A moment bootstrap for the ionic Hubbard model on the simple cubic lattice at n = 1

Spin-½ electrons move on an infinite three-dimensional lattice with sites A and B in each cell. Each cell's bonds, with the far end's cell offset in brackets, are A–B, B–A(1,0,0), B–A(0,1,0), B–A(0,0,1), B–A(0,1,1), A–B(1,−1,−1). Each site has six bonds.

  H = −Σ_bonds t T_ij + Σ_sites [(U/2) q_i² + ε q_i],

with T_ij = Σ_σ (c†_iσ c_jσ + h.c.) and q_i = n_i − 1. Here t = 1 and U = 6; ε = −3 on A; ε = 3 on B. There is n = 1 electron per site, and e is the ground-state energy per site. Which families of operators raise the lower bound on e most?

Bounds on e are rounded outwards (lower ones down, upper ones up). Gaps and percentages come from the rounded bounds.

For any operators O_a, the matrix ⟨O_a† O_b⟩ is positive semidefinite. The expectation values (moments) of a ground state averaged over the symmetries of H, particle–hole included, obey this. So the least energy of all symmetric moments that do, and that have the given density, is a lower bound, which a sum of squares certifies. Sites are named by position, so B100 is site B of cell (1,0,0). The equations of motion
  [c↑(A111), H] = −[c↑(B011) + c↑(B100) + c↑(B101) + c↑(B110) + c↑(B111) + c↑(B200)] − 3 c↑(A111) + 6(n↓(A111) − ½) c↑(A111),
  [c↑(B100), H] = −[c↑(A011) + c↑(A100) + c↑(A101) + c↑(A110) + c↑(A111) + c↑(A200)] + 3 c↑(B100) + 6(n↓(B100) − ½) c↑(B100)
suggest which O to try.

Positive density matrices on single bonds, kept throughout, give e ≥ −5.1279. At that optimum the amplitudes g = ⟨c†_i↑ c_j↑⟩ around site A have Σg² = 6 × 0.467² ≈ 1.309, above Pauli's limit ⟨n↑⟩(1 − ⟨n↑⟩) = 0.647 × 0.353 ≈ 0.228. Operators are taken from windows: those of radius 0 to 2, counted in bonds, around the sites A000 B000 hold 2, 12 and 38 sites. Taking as O every c_i and c†_i in the largest window gives −2.2333. That optimum has Σg² = 6 × 0.186² ≈ 0.208. The site is empty, spin up, spin down or doubly occupied with probabilities 0.0001, 0.46455, 0.46455 and 0.0708, for which Cauchy–Schwarz allows 0.46455(√0.0001 + √0.0708)² ≈ 0.035, so no state has these moments. Adding b_iσ = (2n_i,−σ − 1)c_iσ gives −1.7831. With windows of radius 0, 1 and 2 this bound is −5.1279, −1.9315 and −1.7831.

Upper bounds come from trial states. Uncorrelated sites, filled at random so as to minimize just the on-site terms, have energy 0. A Hartree–Fock state with no appreciable local spins and about equal densities on equivalent sites gives e ≤ −1.4960. Separate rods holding 2/3 of the bonds, in matrix-product states of bond dimension 50, give e ≤ −1.2524. A gap is the distance from a lower bound to −1.4960, relative to the energy 1.4960 gained over the uncorrelated sites.

Each round now tries every remaining family and keeps the best. One-site operators fill the window of radius 2, and the others that of radius 1, which has 15 bonds. Here a pair i, j is a bond; a triple i, j, k is any three connected sites; S is the spin. Adjoints and all spin components are included. The 4-site ρ is the density matrix of the sites A011 B011 B100 A111. A ground state also has ⟨[H, O]⟩ = 0, which is tried for number-conserving O of low degree whose equation needs no new moments. Trials above a size limit were skipped. Each entry is the rise of the rounded lower bound, in percent of the distance 0.2871 from −1.7831 to the upper bound, and 0 stands for anything under 0.05.
family | new moments at first | round 1 | round 2 | round 3 | round 4 | round 5 | round 6
{n_i, n_i², S_i, c†_i c_j} | 125 | 0 | 0 | 0 | 0 | 0.1 | 0
{c_i c_i, c_i c_j} | 44 | 0 | 0 | 0 | 0.2 | 0.1 | 0
q_i c_j | 75 | 5.2 | 1.3 | kept | kept | kept | kept
S_i c_j | 93 | 12.4 | kept | kept | kept | kept | kept
c†_i c_j c_j | 75 | 0.6 | 0.3 | 0.6 | kept | kept | kept
S_i S_j | 24 | 0 | 0 | 0 | 0 | 0 | 0
q_i b_j | 75 | 4.3 | 0.3 | 0.3 | 0.2 | 0.2 | 0.2
q_i q_j c_k | 689 | 0 | 0.1 | 0 | not tried | not tried | not tried
4-site ρ | 162 | 0 | 0.2 | 0.1 | 0.2 | 0.3 | kept
⟨[H, O]⟩ = 0 | 0 | 0.4 | 0.2 | 0 | 1.7 | kept | kept
Once c†_i c_j c_j is in, the gain from ⟨[H, O]⟩ = 0 grows from 0% to 1.7%. Most of what q_i b_j offered in round 1 is also supplied by S_i c_j. Most of what q_i c_j offered in round 1 is also supplied by S_i c_j.

In the ladder each row adds to those above it. The last columns are some uncertified means at one optimum. Sums and limits use their unrounded values.
added | moments | largest matrix | seconds for this solve alone | lower bound | gap | q_i² on A | q_i on A | q_i² on B | q_i on B | T_ij | Σg² | its Cauchy–Schwarz limit
bonds only | 10 | 4 | <0.1 | −5.1279 | 243% | 0.454 | 0.295 | 0.454 | −0.295 | 1.868 | 1.309 | 0.218
c_i | 24 | 38 | <0.1 | −2.2333 | 49% | 0.071 | 0.071 | 0.071 | −0.071 | 0.745 | 0.208 | 0.035
b_i | 52 | 76 | 0.2 | −1.7831 | 19% | 0.463 | 0.422 | 0.463 | −0.422 | 0.636 | 0.152 | 0.176
S_i c_j | 145 | 106 | 0.5 | −1.7476 | 17% | 0.495 | 0.440 | 0.495 | −0.440 | 0.637 | 0.152 | 0.182
q_i c_j | 246 | 136 | 1 | −1.7440 | 17% | 0.497 | 0.442 | 0.497 | −0.442 | 0.636 | 0.152 | 0.182
c†_i c_j c_j | 372 | 166 | 2 | −1.7423 | 16% | 0.498 | 0.443 | 0.498 | −0.443 | 0.636 | 0.152 | 0.182
⟨[H, O]⟩ = 0 | 372 | 166 | 2 | −1.7374 | 16% | 0.514 | 0.457 | 0.514 | −0.457 | 0.636 | 0.152 | 0.182
4-site ρ | 498 | 166 | 3 | −1.7366 | 16% | 0.515 | 0.458 | 0.515 | −0.458 | 0.636 | 0.152 | 0.182
q_i b_j | 634 | 196 | 5 | −1.7359 | 16% | 0.517 | 0.459 | 0.517 | −0.459 | 0.637 | 0.152 | 0.182
all the others at once | 1743 | 310 | 48 | −1.7357 | 16% | 0.517 | 0.459 | 0.517 | −0.459 | 0.636 | 0.152 | 0.182
A spin with six neighbours has Σ_j S_i·S_j ≥ −2. In the row 'b_i', site A holds a spin with probability 0.537, which allows −1.074, yet the sum is −1.173. The later rows respect this to 0.01 at that site.

From the bound −1.7359 after round 6, leaving out c_i costs 0.1907; b_i costs 0.0817; S_i c_j costs 0.0202; q_i c_j costs 0.0081; c†_i c_j c_j costs 0.0064; ⟨[H, O]⟩ = 0 costs 0.0051; 4-site ρ costs 0.0008; q_i b_j costs 0.0007.

The gap 0.2397 of the best bound splits among the terms of H by the difference of their uncertified means:
term | coefficient per site | mean in the bound | in the best trial state | part of the gap
q_i² on A | 1.5 | 0.5170 | 0.6780 | 0.2415
q_i on A | −1.5 | 0.4591 | 0.5966 | −0.2063
q_i² on B | 1.5 | 0.5170 | 0.6780 | 0.2415
q_i on B | 1.5 | −0.4591 | −0.5966 | −0.2063
T_ij | −3 | 0.6365 | 0.5801 | 0.1692
These approximate parts add up to 0.2396.

Result: −1.7357 ≤ e ≤ −1.4960, a gap of 16%.